Which of P, Q, G, T1 and T2 are needed: 8 electrons in 8 orbitals of 1,3-pentadiene with the three bonds at C1 each 24° out of plane

1,3-pentadiene (C₅H₈, SMILES C=C/C=C/C, with its heavy atoms numbered from the left), with the three bonds at C1 each 24° out of plane. Bond lengths in Å: C1–C2, C3–C4 1.33; C1–H6 1.08. We keep 8 electrons in 8 atom-centred combinations of RHF/6-31G orbitals, and freeze the other 30. They are 1 = sp(C1→C2), 2 = sp(C2→C1), 3 = sp(C1→H6), 4 = s(H6), 5 = p(C3), 6 = p(C4), 7 = sp(C1), 8 = p(C2).

H = Σ h_pq E_pq + ½ Σ (pq|rs)(E_pq E_rs − δ_qr E_ps), where E_pq = a_p†a_q + b_p†b_q, and a and b annihilate up and down electrons. Our bounds are for this finite model, defined by these rounded integrals, with h_pq = h_qp, (pq|rs) = (qp|rs) = (rs|pq) and all others zero. Repulsion integrals under 6 were replaced by their mean field. All energies are in millihartree.
h11 = −3295, h22 = −3107, h33 = −3190, h44 = −2473, h55 = −2107, h66 = −1612, h77 = −2939, h88 = −2760, h12 = −649, h13 = −163, h14 = −113, h15 = 1, h16 = −1, h17 = −2, h18 = 19, h23 = −65, h24 = −44, h25 = −6, h27 = 56, h28 = 18, h34 = −396, h35 = −10, h37 = 8, h38 = 35, h45 = 15, h46 = −2, h47 = 31, h48 = −8, h56 = −155, h57 = 10, h58 = −105, h67 = 3, h68 = 7, h78 = −75
(11|11) = 831, (11|22) = 549, (11|33) = 654, (11|44) = 379, (11|55) = 227, (11|66) = 152, (11|77) = 599, (11|88) = 407, (22|22) = 848, (22|33) = 406, (22|44) = 286, (22|55) = 298, (22|66) = 191, (22|77) = 390, (22|88) = 634, (33|33) = 795, (33|44) = 489, (33|55) = 206, (33|66) = 140, (33|77) = 590, (33|88) = 324, (44|44) = 816, (44|55) = 201, (44|66) = 135, (44|77) = 358, (44|88) = 252, (55|55) = 619, (55|66) = 333, (55|77) = 197, (55|88) = 313, (66|66) = 617, (66|77) = 137, (66|88) = 203, (77|77) = 626, (77|88) = 319, (88|88) = 631
(12|12) = 16, (13|13) = 66, (14|14) = 6, (17|17) = 64, (23|23) = 7, (27|27) = 7, (28|28) = 76, (34|34) = 13, (37|37) = 59, (47|47) = 8, (56|56) = 6
(11|12) = 26, (11|13) = 20, (11|14) = 21, (11|17) = 6, (11|24) = −6, (11|27) = −7, (11|34) = −22, (11|37) = −31, (11|47) = 12, (11|58) = −6, (11|67) = 6, (11|78) = −10, (22|12) = 26, (22|13) = 19, (22|14) = 14, (22|23) = −30, (22|24) = −11, (22|27) = −39, (22|28) = −6, (22|34) = −7, (22|37) = −24, (22|58) = −13, (22|78) = −9, (33|13) = 31, (33|14) = 8, (33|17) = −22, (33|23) = 25, (33|27) = 10, (33|28) = −8, (33|37) = 7, (33|38) = 9, (33|78) = −17, (44|13) = 32, (44|14) = −17, (44|17) = −25, (44|23) = 15, (44|28) = −14, (44|34) = 22, (44|37) = −6, (44|38) = 6, (44|47) = −36, (55|13) = 15, (55|27) = −8, (55|56) = −12, (55|58) = −7, (66|13) = 6, (66|56) = −13, (77|14) = 16, (77|17) = 26, (77|23) = 15, (77|27) = 12, (77|34) = −15, (77|37) = 16, (77|47) = 13, (77|78) = −15, (88|13) = 16, (88|14) = 10, (88|23) = −22, (88|24) = −7, (88|27) = −27, (88|28) = −14, (88|37) = −20, (88|58) = −7, (88|78) = −12
(13|14) = −6, (13|17) = −14, (13|27) = −6, (13|28) = −8, (13|34) = 7, (13|37) = −7, (13|47) = −7, (14|17) = 6, (17|28) = 21, (17|34) = −6, (17|37) = 15, (17|47) = 8, (23|37) = 7, (27|28) = 6, (27|37) = 7, (28|37) = 6

We want the energy E of the lowest singlet to within 1.5. In which order should the standard conditions be added, and which make others redundant? The variational 2-RDM (two-electron reduced density matrix) lower bound, or bootstrap, is a semidefinite program. Its unknowns are the one- and two-body moments (expectation values), and it minimizes ⟨H⟩ under conditions that the true state meets. The moments that it finds, the minimizer, need not be those of any state. They can be taken real, and averaged over spin rotations. They obey the sum rules ⟨N⟩ = 8, ⟨E_pq N⟩ = 8⟨E_pq⟩ and ⟨S²⟩ = 0, with ⟨b_p†a_q S₊⟩ = 0 since S₊ = Σ a_p†b_p annihilates a singlet. The usual conditions are ⟨O†O⟩ ≥ 0 for every O that removes two electrons (the P condition), adds two (Q) or moves one (G), and each splits into a singlet and a triplet block by the spin of O. We start with P alone. We leave aside doublet T2, which is by far the largest block. At each step we try several further conditions, and keep the cheapest that meets the target, or else the cheapest that gains at least half as much as the best.

For orbital 1, say, α1 = a1†a1, β1 = b1†b1, α1′ = 1 − α1, n1 = E11, q1 = n1 − 1, S1 is its spin, and s1 projects on single occupation. A configuration lists the number of electrons in each orbital. The upper bound comes from a trial state, here the lowest singlet eigenvector, at −14508.166. Its main configurations, with their weights rounded down, are 11111111 14.3%, 11201111 6.4%, 20111111 5.7%, 02111111 5.5%, 11111120 4.0%, 11021111 3.7%. Numbers are computed in floating point unless they are called proved. Proved bounds are rounded outwards. Unproved energies and gains can be off by 1 in their last digit, as we round them so that they add up. Working uses the printed numbers, an expectation value given without working uses the unrounded moments, and a 0 may be a small number rounded.

Step 1. P alone gives −18012.816, which leaves a gap of 3504.650. We show a few of the moments, rounded, in units of 10⁻³. We mostly pick ones that differ a lot from the trial state's, or that a test below depends on.
moment | meaning | trial state | minimizer
s1 | sp(C1→C2) singly occupied | 551 | 2229
q1q2 | excess electrons in sp(C1→C2) times excess electrons in sp(C2→C1) | −447 | −2207
q1q6 | excess electrons in sp(C1→C2) times excess electrons in p(C4) | 0 | 5887
S1·S6 | spin correlation of sp(C1→C2) and p(C4) | −4 | −1026
E21 | an electron from sp(C1→C2) to sp(C2→C1) | 984 | 1475
E31 | an electron from sp(C1→C2) to sp(C1→H6) | −22 | 1140
E65 | an electron from p(C3) to p(C4) | 869 | 1901
Against the trial state, the minimizer changes the terms of H that move no electrons by −2814.29. Among the others, it saves most on moving an electron from sp(C1→C2) to sp(C2→C1) (−687.63), then an electron from p(C3) to p(C4) (−298.64), then an electron from sp(C1→C2) to sp(C1→H6) (−220.27).

To find the numbered tests, we scan thousands of simple inequalities at the minimizer, and pick a few that it breaks, favouring short ones with a large estimated gain.

(1) This tests the amplitude for moving an electron from sp(C1→C2) to sp(C1→H6) with the Q operators u = b1†b2† and v = b2†b3†.
⟨u†u⟩ = ⟨β1′β2′⟩ = ⟨1 − β1 − β2 + β1β2⟩ = 1000 − 1115 − 489 + 0 = −604, which is already impossible
⟨v†v⟩ = ⟨β2′β3′⟩ = ⟨1 − β2 − β3 + β2β3⟩ = 1000 − 489 − 294 + 1 = 218
⟨u†v⟩ = ⟨b3†b1 − b3†b1β2⟩ = 570 − 0 = 570
For O = 2u − v, ⟨O†O⟩ = 4(−604) + 218 − 4(570) = −4478, which is impossible. The trial state gives 267.

(2) An orbital that is empty or doubly occupied acts as a spin ½ (Anderson's pseudospin), which adding a pair flips. W = ¼[(n1 − 1)(n2 − 1) − (E12² + E21²)] is a product of the pseudospins of sp(C1→C2) and sp(C2→C1). It is ¼ or −¾ if neither is singly occupied, and otherwise 0. So W ≥ −¾(1 − s1).
⟨¾(1 − s1) + W⟩ = ⟨¾ − ¾ s1 + ¼ q1q2 − ½ E21²⟩ = 750 − ¾(2229) + ¼(−2207) − ½(0) = −1473.5, which is impossible. The trial state gives 7.9.

Erdahl's T1 condition is ⟨O†O + OO†⟩ ≥ 0 for any sum O of products of three annihilators. The three-body terms cancel. T2 is like T1, but for products of a creator followed by two annihilators. Doublet or quartet limits O to that spin.
A condition's cost is its number of Lagrange multipliers: one for an equation or inequality, and r(r + 1)/2 for each spin block with r rows, which makes 6304 for P, Q and G. Its least eigenvalue is that of its matrix at the current minimizer, in the moments' units, with a row for each distinct product of operators. Its gain is the rise in the bound when we add it and solve again.
condition | cost | least eigenvalue | gain
singlet Q | 666 | −2989 | 2478.005
triplet Q | 406 | −999 | 1919.222
singlet G | 2080 | −11965 | 3472.244
triplet G | 2080 | −5982 | 2787.542
doublet T1 | 14196 | −2993 | 3294.534
quartet T1 | 1596 | −1000 | 1832.489
quartet T2 | 25200 | −5983 | 3206.233
We keep triplet Q, and the gap falls to 1585.428.

Step 2.
moment | meaning | trial state | minimizer
q5q6 | excess electrons in p(C3) times excess electrons in p(C4) | −277 | −923
S1·S6 | spin correlation of sp(C1→C2) and p(C4) | −4 | −954
S3·S8 | spin correlation of sp(C1→H6) and p(C2) | −15 | −803
E73 | an electron from sp(C1→H6) to sp(C1) | 62 | 77
E21n2 | an electron from sp(C1→C2) to sp(C2→C1), times electrons in sp(C2→C1) | 500 | 8

(3) This tests the amplitude for moving an electron from sp(C1→C2) to sp(C2→C1) with the Q operators u = a1†b1†, v = a1†b2† and w = a2†b2†.
⟨u†u⟩ = ⟨α1′β1′⟩ = ⟨1 − α1 − β1 + α1β1⟩ = 1000 − 543 − 543 + 1 = −85, which is already impossible
⟨v†v⟩ = ⟨α1′β2′⟩ = ⟨1 − α1 − β2 + α1β2⟩ = 1000 − 543 − 458 + 3 = 2
⟨w†w⟩ = ⟨α2′β2′⟩ = ⟨1 − α2 − β2 + α2β2⟩ = 1000 − 458 − 458 + 9 = 93
⟨u†v⟩ = ⟨−b2†b1 + b2†b1α1⟩ = −466 + 1 = −465
⟨u†w⟩ = ⟨a2†b2†b1a1⟩ = 3
⟨v†w⟩ = ⟨−a2†a1 + a2†a1β2⟩ = −466 + 4 = −462
For O = u + v + w, ⟨O†O⟩ = −85 + 2 + 93 + 2(−465) + 2(3) + 2(−462) = −1838, which is impossible. The trial state gives 174.

(4) This tests the amplitude for moving an electron from p(C3) to p(C4) with the T1 operators u = a5b5a6 and v = a5a6b6, writing (u,v) for ⟨u†v + vu†⟩.
(u,u) = ⟨α5β5α6 + α5′β5′α6′⟩ = ⟨1 − α5 − β5 − α6 + α5β5 + α5α6 + β5α6⟩ = 1000 − 406 − 406 − 621 + 0 + 44 + 22 = −367, which is already impossible
(v,v) = ⟨α5α6β6 + α5′α6′β6′⟩ = ⟨1 − α5 − α6 − β6 + α5α6 + α5β6 + α6β6⟩ = 1000 − 406 − 621 − 621 + 44 + 22 + 0 = −582, which is already impossible
(u,v) = ⟨b6†b5 − b6†b5α5 − b6†b5α6⟩ = 403 − 0 − 0 = 403
For O = u − v, (O,O) = −367 + (−582) − 2(403) = −1755, which is impossible. The trial state gives 33.

condition | cost | least eigenvalue | gain
singlet Q | 666 | −936 | 1055.283
singlet G | 2080 | −2370 | 1556.313
triplet G | 2080 | −1458 | 1064.642
doublet T1 | 14196 | −967 | 1535.049
quartet T1 | 1596 | −80 | 45.127
quartet T2 | 25200 | −1601 | 1506.850
The last addition has cut the gain of quartet T1 from 1832.489 to 45.127. We keep singlet Q, and the gap falls to 530.145.

Step 3.
moment | meaning | trial state | minimizer
s4 | s(H6) singly occupied | 584 | 999
q1q6 | excess electrons in sp(C1→C2) times excess electrons in p(C4) | 0 | 4717
q2q4 | excess electrons in sp(C2→C1) times excess electrons in s(H6) | −17 | 4387
q3q4 | excess electrons in sp(C1→H6) times excess electrons in s(H6) | −413 | −965
E73 | an electron from sp(C1→H6) to sp(C1) | 62 | 0

(5) This tests a diagonal element of T1 on sp(C1→H6) and s(H6), with u = a3a4b4.
(u,u) = ⟨α3α4β4 + α3′α4′β4′⟩ = ⟨1 − α3 − α4 − β4 + α3α4 + α3β4 + α4β4⟩ = 1000 − 500 − 500 − 500 + 8 + 10 + 1 = −481, which is impossible. The trial state gives 1.7.

(6) An odd number of electrons in sp(C1→C2), p(C3) and p(C4) leaves a net spin. With Y = q1 − q5 − q6 and T = S1 + S5 + S6, Y + 2Tz is odd, so its square is at least 1, and averaging over rotations gives 3Y² + 4T² ≥ 3.
⟨Y²⟩ = ⟨3 − s1 − s5 − s6 − 2 q1q5 − 2 q1q6 + 2 q5q6⟩ = 3000 − 1000 − 1000 − 1000 − 2(254) − 2(4717) + 2(−1000) = −11942
⟨T²⟩ = ⟨¾ s1 + ¾ s5 + ¾ s6 + 2 S1·S5 + 2 S1·S6 + 2 S5·S6⟩ = ¾(1000) + ¾(1000) + ¾(1000) + 2(−144) + 2(−601) + 2(0) = 760
⟨3Y² + 4T² − 3⟩ = 3(−11942) + 4(760) − 3000 = −35786, which is impossible. The trial state gives 630.

condition | cost | least eigenvalue | gain
singlet G | 2080 | −2999 | 510.983
triplet G | 2080 | −1499 | 182.731
doublet T1 | 14196 | −500 | 492.453
quartet T1 | 1596 | −500 | 367.125
quartet T2 | 25200 | −1500 | 483.964
The last addition has raised the gain of quartet T1 from 45.127 to 367.125. We keep quartet T1, and the gap falls to 163.020.

Step 4.
moment | meaning | trial state | minimizer
q1q7 | excess electrons in sp(C1→C2) times excess electrons in sp(C1) | −57 | −394
q2q7 | excess electrons in sp(C2→C1) times excess electrons in sp(C1) | 56 | 405
S2·S6 | spin correlation of sp(C2→C1) and p(C4) | 4 | −84
S6·S8 | spin correlation of p(C4) and p(C2) | 43 | 156
E85 | an electron from p(C3) to p(C2) | 327 | 355
Against the trial state, the minimizer changes the terms of H that move no electrons by −323.74. Among the others, it saves most on moving an electron from p(C3) to p(C2) (−7.47), then two electrons from sp(C2→C1) and sp(C1) to sp(C1→C2) and p(C2) (−6.49), then an electron from sp(C2→C1) to sp(C1→H6) (−3.09).

(7) This tests the amplitude for moving a pair from sp(C1→C2) to sp(C2→C1) with the T2 operators u = b2†a1a7 and v = b1†a2a7.
(u,u) = ⟨α1β2′α7 + α1′β2α7′⟩ = ⟨β2 − α1β2 + α1α7 − β2α7⟩ = 503 − 322 + 172 − 379 = −26, which is already impossible
(v,v) = ⟨β1′α2α7 + β1α2′α7′⟩ = ⟨β1 − β1α2 − β1α7 + α2α7⟩ = 497 − 322 − 167 + 366 = 374
(u,v) = ⟨−a2†b2†b1a1⟩ = −163
For O = 2u + v, (O,O) = 4(−26) + 374 + 4(−163) = −382, which is impossible. The trial state gives 169.

(8) This tests the amplitude for moving a pair from sp(C1) to p(C2) with the T1 operators u = a1a7b7 and v = a1a8b8.
(u,u) = ⟨α1α7β7 + α1′α7′β7′⟩ = ⟨1 − α1 − α7 − β7 + α1α7 + α1β7 + α7β7⟩ = 1000 − 497 − 539 − 539 + 172 + 167 + 141 = −95, which is already impossible
(v,v) = ⟨α1α8β8 + α1′α8′β8′⟩ = ⟨1 − α1 − α8 − β8 + α1α8 + α1β8 + α8β8⟩ = 1000 − 497 − 475 − 475 + 325 + 334 + 89 = 301
(u,v) = ⟨a8†b8†b7a7⟩ = 76
For O = 3u − v, (O,O) = 9(−95) + 301 − 6(76) = −1010, which is impossible. The trial state gives 610.

condition | cost | least eigenvalue | gain
singlet G | 2080 | −418 | 146.535
triplet G | 2080 | −100 | 12.848
doublet T1 | 14196 | −149 | 127.412
quartet T2 | 25200 | −191 | 119.502
We keep singlet G, and the gap falls to 16.485.

Step 5.
moment | meaning | trial state | minimizer
S1·S3 | spin correlation of sp(C1→C2) and sp(C1→H6) | 7 | 33
S1·S5 | spin correlation of sp(C1→C2) and p(C3) | 3 | 37
S5·S8 | spin correlation of p(C3) and p(C2) | −78 | −134
E85 | an electron from p(C3) to p(C2) | 327 | 348
E56E85 | electrons from p(C4) to p(C3) and from p(C3) to p(C2) | 252 | 291

(9) This tests the spins and occupations of sp(C1→C2), sp(C2→C1) and sp(C1→H6) with the T1 operators u = a1a2b3 and v = b1a2a3.
(u,u) = ⟨α1α2β3 + α1′α2′β3′⟩ = ⟨1 − α1 − α2 − β3 + α1α2 + α1β3 + α2β3⟩ = −1, which is already impossible
(v,v) = ⟨β1α2α3 + β1′α2′α3′⟩ = ⟨1 − β1 − α2 − α3 + β1α2 + β1α3 + α2α3⟩ = 266
(u,v) = ⟨−a1†b3†b1a3⟩ = 22
For O = 13u − v, (O,O) = 169(−1) + 266 − 26(22) = −475, which is impossible. The trial state gives 391.

(10) This tests the amplitude for moving an electron from p(C4) to p(C2) with the T2 operators u = b6†a5a6, v = b6†a5a8 and w = b8†a5a8.
(u,u) = ⟨α5α6β6′ + α5′α6′β6⟩ = ⟨β6 + α5α6 − α5β6 − α6β6⟩ = 477 + 23 − 332 − 127 = 41
(v,v) = ⟨α5β6′α8 + α5′β6α8′⟩ = ⟨β6 − α5β6 + α5α8 − β6α8⟩ = 477 − 332 + 175 − 188 = 132
(w,w) = ⟨α5α8β8′ + α5′α8′β8⟩ = ⟨β8 + α5α8 − α5β8 − α8β8⟩ = 457 + 175 − 265 − 114 = 253
(u,v) = ⟨a8†a6α5 − a8†a6β6⟩ = −60 − 15 = −75
(u,w) = ⟨−a6†b8†b6a8⟩ = 57
(v,w) = ⟨b8†b6 − b8†b6α5 − b8†b6α8⟩ = 23 − 25 − 19 = −21
For O = 8u + 4v − w, (O,O) = 64(41) + 16(132) + 253 + 64(−75) − 16(57) − 8(−21) = −555, which is impossible. The trial state gives 162.

condition | cost | least eigenvalue | gain
triplet G | 2080 | −54 | 8.449
doublet T1 | 14196 | −26 | 13.029
quartet T2 | 25200 | −50 | 13.046
We keep triplet G, and the gap falls to 8.036.

We stop here, at our limit of five steps.

The bound falls short of the target.

T2′ extends T2 by letting each of its two squares add its own single annihilators, on any of the same orbitals, to O.
We are left with singlet P, triplet P, triplet Q, singlet Q, quartet T1, singlet G and triplet G, which cost 7900 and leave 8.036. For comparison, P, Q and G leave 9.352, and all nine blocks leave 1.833. Adding all of T2′ to those, at a cost of 164856, would leave 0.197.

For the conditions that we kept, the Lagrange multipliers write H as a constant plus terms with nonnegative expectation values (a sum-of-squares certificate, too long to print). Rounding them and the trial state, checking in exact arithmetic and rounding the result outwards proves −14516.203 ≤ E ≤ −14508.166.
Evaluating the certificate in the trial state shows where the remaining gap is, rounded so as to add up: 0.598 in singlet P, 0.250 in triplet P, 0.727 in singlet Q, 0.937 in quartet T1, 4.206 in singlet G and 1.318 in triplet G. The other condition has under 0.001.